The best shape of cluster for the spinless t–V model on the NbO net at n = 1/3

Spinless fermions move on an infinite three-dimensional lattice with sites A, B and C in each cell. Each cell's bonds, with the far end's cell offset in brackets, are B–A(1,0,0), C–A(1,0,0), A–B(0,1,0), C–B(0,1,0), A–C(0,0,1), B–C(0,0,1). Each site has four bonds.

  H = Σ_bonds [−t T_ij + V n_i n_j],

with T_ij = c†_i c_j + h.c. and n_i = c†_i c_i. Here t = 1 and V = 0.5. There are n = 1/3 fermions per site, or 1 per cell, and e is the ground-state energy per site.

Which of these clusters of nine sites gives the highest lower bound on e? Sites are named by position, so B100 is site B of cell (1,0,0).
  (a) A000 B000 A001 B001 C001 C002 B011 B012 A102
  (b) A000 B000 C001 A010 B010 C011 A100 A110 A111
  (c) A000 B000 C001 B010 C011 A100 C101 A110 B110
  (d) A000 B000 C001 B010 B011 A100 C101 B111 C112
  (e) A000 B000 C001 B010 B011 A100 A101 A111 B111
  (f) A000 B000 C001 A010 B010 B011 C011 A100 A111
  (g) A000 B000 C000 C001 B010 B011 A100 C101 A110
  (h) A000 B000 C000 C001 B010 B011 A100 A101 A111
  (i) A000 B000 C000 C001 B010 B011 C011 A100 A111

Bounds are rounded outwards (lower ones down, upper ones up). Gaps come from the printed numbers.

Averaging a ground state over the lattice's symmetries keeps its energy and gives equivalent terms equal means. All sites are equivalent. So if a cluster operator h has the same total coefficient, for each type of term, as one cell of H − μ Σ n_i, then 3e − μ = ⟨h⟩, which is at least the lowest level λ of h over all sectors of particle number. Each bound has its own best μ, and a cluster's means refer to a mixture of the lowest states of h with the right density. A cell has six bonds, so with the sites numbered as listed, equal weights are:
cluster | bonds | shape | weight of a bond | of a site
(a) | 15 25 36 37 46 57 68 69 | tree | 3/4 | 1/3
(b) | 13 15 23 27 46 56 58 69 | tree | 3/4 | 1/3
(c) | 13 14 23 26 45 48 67 69 | tree | 3/4 | 1/3
(d) | 13 14 23 26 35 67 78 89 | tree | 3/4 | 1/3
(e) | 13 14 23 26 35 37 58 79 | tree | 3/4 | 1/3
(f) | 13 15 23 28 36 47 57 69 79 | 6-ring, three dangling sites | 2/3 | 1/3
(g) | 14 15 24 27 35 37 46 59 78 | 6-ring, three dangling sites | 2/3 | 1/3
(h) | 14 15 24 27 35 37 46 48 69 | 6-ring, three dangling sites | 2/3 | 1/3
(i) | 14 15 24 28 35 38 46 57 69 79 | two 6-rings | 3/5 | 1/3

Upper bounds come from trial states. Uncorrelated sites, filled at random, have energy 1/9. A Hartree–Fock state with about equal densities on all sites gives e ≤ −0.6987. Separate rods holding 13/18 of the bonds, in matrix-product states of bond dimension 50, give e ≤ −0.5845. A gap is the distance from a lower bound to −0.6987, relative to the energy 1/9 + 0.6987 ≈ 0.8098 gained over the uncorrelated sites.

Each bound is at its best μ. N lists the particle numbers in one optimal mixture, with uncertified probabilities.
cluster | equal weights | optimized weights | gap | N | seconds
(a) | −1.0668 | −0.8933 | 24% | 2 (0.649), 3 (0.133), 6 (0.213), others (0.005) | 0.5
(b) | −1.1209 | −0.9921 | 36% | 2 (0.09), 3 (0.83), 4 (0.07), 5 (0.01) | 0.5
(c) | −1.1411 | −1.0247 | 40% | 2 (0.13), 3 (0.74), 4 (0.13) | 0.2
(d) | −1.1171 | −1.0155 | 39% | 2 (0.01), 3 (0.98), 4 (0.01) | 0.7
(e) | −1.0139 | −0.8906 | 24% | 1 (0.13), 2 (0.30), 4 (0.57) | 0.2
(f) | −1.0076 | −0.9439 | 30% | 2 (0.282), 3 (0.435), 4 (0.283) | 0.3
(g) | −1.0776 | −0.9569 | 32% | 3 | 0.2
(h) | −1.0025 | −0.8906 | 24% | 2 (0.443), 3 (0.113), 4 (0.444) | 0.4
(i) | −0.9819 | −0.9383 | 30% | 3 | 0.2

Clusters (e) and (h) tie for best after optimization, while with equal weights (i) is best. More bonds do not settle it: (i) has 10, against 9 in (h). Reweighting helps (a) most, by 0.1735.

The weights of (c), at μ = −1.11, round to
  h = −1.09(T_13 + T_23)/2 − 2.53(T_14 + T_26)/2 − 2.38(T_45 + T_48 + T_67 + T_69)/4 + 0.59(n_1 n_3 + n_2 n_3)/2 + 0.2(n_1 n_4 + n_2 n_6)/2 + 2.21(n_4 n_5 + n_4 n_8 + n_6 n_7 + n_6 n_9)/4 + 1.57(n_1 + n_2)/2 + 0.61 n_3 + 1.8(n_4 + n_6)/2 − 0.65(n_5 + n_7 + n_8 + n_9)/4.
With 0, 1, 2, … fermions the lowest levels are about 0.00, −1.03, −1.962, −1.964, −1.966, −1.968, −1.51, −0.08, 3.08, 6.33. The proved minimum gives e ≥ [−1.9678 − 1.11]/3 ≥ −1.0260. A separate certificate, not shown, has less rounded coefficients, and its own minimum over all particle numbers gives −1.0247.

For (h), at μ = −0.34, h is the sum over rows of the coefficient times the average of the operators.
operators | equal share | mean at equal shares (uncertified) | optimized coefficient, rounded
T_ij, total −6:
  T_14, T_24 | 2/9 | 0.34 | −2.98
  T_15, T_27 | 2/9 | 0.78 | −0.1
  T_35, T_37 | 2/9 | 0.53 | −0.03
  T_46 | 1/9 | 0.62 | −1.47
  T_48 | 1/9 | 0.40 | −1.4
  T_69 | 1/9 | 0.40 | −0.02
n_i n_j, total 3:
  n_1 n_4, n_2 n_4 | 2/9 | 0.11 | 1.17
  n_1 n_5, n_2 n_7 | 2/9 | 0.03 | 0.46
  n_3 n_5, n_3 n_7 | 2/9 | 0.07 | 0.02
  n_4 n_6 | 1/9 | 0.02 | 0.56
  n_4 n_8 | 1/9 | 0.001 | 0.54
  n_6 n_9 | 1/9 | 0.001 | 0.25
n_i, total 1.02:
  n_1, n_2 | 2/9 | 0.38 | −0.26
  n_3 | 1/9 | 0.30 | 0.01
  n_4 | 1/9 | 0.38 | 1.62
  n_5, n_7 | 2/9 | 0.50 | 0
  n_6 | 1/9 | 0.31 | −0.16
  n_8 | 1/9 | 0.11 | −0.16
  n_9 | 1/9 | 0.13 | −0.03
The levels are about 0.00, −2.319, −2.330, −2.332, −2.335, −2.313, −2.16, −1.88, −1.58, 4.02. The proved minimum gives e ≥ [−2.3347 − 0.34]/3 ≥ −0.8916. A separate certificate with less rounded coefficients gives −0.8906. Equal weights let ⟨T_15⟩ exceed ⟨T_14⟩ by 0.44, and the optimum brings both to about 0.47.

The gap 0.1919 of (h) splits among the terms of H by the difference of their uncertified means:
term | coefficient per site | mean in the bound | in the best trial state | part of the gap
T_ij | −2 | 0.4695 | 0.3863 | 0.1664
n_i n_j | 1 | 0.0484 | 0.0738 | 0.0254
These approximate parts add up to 0.1918.

Two shapes can share H, each adding its own λ. Pairing (h) with (a), (b), (c), (d), (e), (f), (g) or (i) gains nothing at this precision.

Result: −0.8906 ≤ e ≤ −0.6987, a gap of 24%. The lower bound comes from the separate certificate for cluster (h).

With V tripled, the optimized bounds become (a) −0.8266, (b) −0.9191, (c) −0.9633, (d) −0.9538, (e) −0.8082, (f) −0.8784, (g) −0.8966, (h) −0.8095 and (i) −0.8745, so now (e) is best.